How much do the electrons of Hg³⁺ repel?

The mercury ion Hg³⁺ has 77 electrons and a fixed nucleus, with H = Σᵢ(−½∇ᵢ² − 80/rᵢ) + W (continuum, nonrelativistic, atomic units), where W sums 1/rᵢⱼ over 2926 pairs. Bound ⟨W⟩ and ⟨Σ1/rᵢ⟩ in an exact ground state, of energy E.

Bounds are rounded outwards (lower ones down, upper ones up). The gap and percentages come from the printed numbers.

The Hartree–Fock determinant [Xe] 4f¹⁴ 5d⁹ ²D gives E ≤ −18406. So for any number t, a lower bound L on H + tW gives, in the ground state, t⟨W⟩ ≥ L − E ≥ L + 18406. Smearing the 77 electrons to Gaussians of width s lowers their repulsion, and their difference from a screening charge (charges q shaped like exp(−r²/a²)) has a positive Coulomb energy. Dropping that square gives Onsager's inequality W ≥ Σᵢu(rᵢ) − D, with u(r) = maxₛ[Σq erf(r/√(a² + s²))/r − 1/(√(2π)s)] and D = ΣΣqq′/√(π(a² + a′²)). That leaves independent electrons, whose lowest levels we add up. At t = 0, (q, a) = (3.8, 0.027), (14.9, 0.099), (33.7, 0.31), (24.2, 0.88) gives D ≤ 7226.73 (the unrounded sum of self-energies near 213, 895, 1462, 265 and cross terms near 623, 464, 118, 1741, 459, 986). At a few radii, with one term for each Gaussian and the smeared electron's self-energy last, adding the terms as rounded:

r | best s | u(r) | screened charge 80 − ru
0.01 | 0.014 | 136 + 168 + 122 + 31 − 28 = 429 | 75.7
0.03 | 0.018 | 102 + 162 + 122 + 31 − 22 = 395 | 68.2
0.1 | 0.038 | 37.9 + 121.8 + 117.7 + 30.9 − 10.5 = 297.8 | 50.2
0.3 | 0.089 | 12.7 + 49.6 + 91.2 + 29.7 − 4.5 = 178.7 | 26.4
1 | 0.31 | 3.80 + 14.90 + 33.66 + 21.06 − 1.29 = 72.13 | 7.9
3 | 1.2 | 1.27 + 4.96 + 11.23 + 8.03 − 0.33 = 25.16 | 4.5

Lower bounds on the filled levels of −½∇² − 80/r + u are 1s² −2785.68, 2s² −471.99, 2p⁶ −455.77, 3s² −113.73, 3p⁶ −105.69, 3d¹⁰ −90.27, 4s² −26.25, 4p⁶ −22.68, 4d¹⁰ −15.97, 4f¹⁴ −6.86, 5s² −5.39, 5p⁶ −4.17, 5d⁹ −2.19, so E ≥ −11514.09 − 7226.73 ≥ −18741. That gap, 335 or 1.8% of the upper bound's size, gets divided by t, so t can't be small, while a large t distorts the atom.

The ground state's kinetic energy is |E| (virial theorem), so rescaling it gives the sharper 2|E| − t⟨W⟩ ≤ 2√(|E||L|). As |E| − √(|E||L|) grows with |E| here, 18406 may stand for |E|. The table shows both versions.

t | L | ⟨W⟩, plain | ⟨W⟩, rescaled
−1 | −27776 | ≤ 9370 | ≤ 8410
−0.7 | −24628 | ≤ 8889 | ≤ 8243
−0.5 | −22729 | ≤ 8646 | ≤ 8191
−0.3 | −20998 | ≤ 8640 | ≤ 8356
−0.2 | −20198 | ≤ 8960 | ≤ 8752
−0.15 | −19816 | ≤ 9400 | ≤ 9227
−0.07 | −19229 | ≤ 11758 | ≤ 11629
0.07 | −18282 | ≥ 1771 | ≥ 1774
0.15 | −17802 | ≥ 4026 | ≥ 4060
0.2 | −17529 | ≥ 4385 | ≥ 4438
0.3 | −17024 | ≥ 4606 | ≥ 4696
0.5 | −16188 | ≥ 4436 | ≥ 4578
0.7 | −15513 | ≥ 4132 | ≥ 4309

At t = −0.5, with u and D multiplied by 0.5, (q, a) = (2.7, 0.022), (11.5, 0.075), (33.3, 0.21), (29.4, 0.48) gives 0.5D ≤ 4803.70 (the unrounded sum of self-energies near 66.1, 352, 1053, 359 and cross terms near 224, 240, 93.2, 969, 393, 1054) and, per electron, the lower bounds 1s² −2958.38, 2s² −605.86, 2p⁶ −596.70, 3s² −210.75, 3p⁶ −205.64, 3d¹⁰ −195.86, 4s² −95.60, 4p⁶ −92.84, 4d¹⁰ −87.56, 4f¹⁴ −80.22, 5s² −53.04, 5p⁶ −51.58, 5d⁹ −48.85, so H + tW ≥ −17924.75 − 4803.70 ≥ −22729. Hence ⟨W⟩ ≤ 2(18406 − √(18406 × 22729))/(−0.5) ≤ 8191.

At t = 0.3, with u and D multiplied by 1.3, (q, a) = (4.2, 0.028), (15.7, 0.11), (25.7, 0.34), (17.2, 1.1) gives 1.3D ≤ 6626.24 (the unrounded sum of self-energies near 327, 1162, 1007, 139 and cross terms near 852, 464, 96.3, 1656, 358, 563) and, per electron, the lower bounds 1s² −2724.48, 2s² −434.28, 2p⁶ −414.30, 3s² −94.77, 3p⁶ −85.55, 3d¹⁰ −68.03, 4s² −18.14, 4p⁶ −14.52, 4d¹⁰ −7.99, 5s² −1.64, 5p⁶ −0.63, 23 at the edge of the continuum −0.01, so H + tW ≥ −10397.05 − 6626.24 ≥ −17024. Hence ⟨W⟩ ≥ 2(18406 − √(18406 × 17024))/0.3 ≥ 4696.

So 4696 ≤ ⟨W⟩ ≤ 8191, around the determinant's 6939. The width is 50% of that value and 10 times the energy gap, and rescaling removed 13% of the plain interval. The virial theorem also gives 80⟨Σ1/rᵢ⟩ = ⟨W⟩ + 2|E|, so ⟨Σ1/rᵢ⟩ is between (4696 + 36812)/80 ≥ 518 and (8191 + 37482)/80 ≤ 571. The determinant has 2 × 79.5 + 2 × 18.7 + 6 × 18.8 + 2 × 7.3 + 6 × 7.2 + 10 × 7.2 + 2 × 3.2 + 6 × 3.1 + 10 × 2.9 + 14 × 2.6 + 2 × 1.3 + 6 × 1.2 + 9 × 1.0 ≈ 548, subshell by subshell. The ratio of repulsion to nuclear attraction, ⟨W⟩/(⟨W⟩ + 2|E|), lies between 0.111 and 0.183.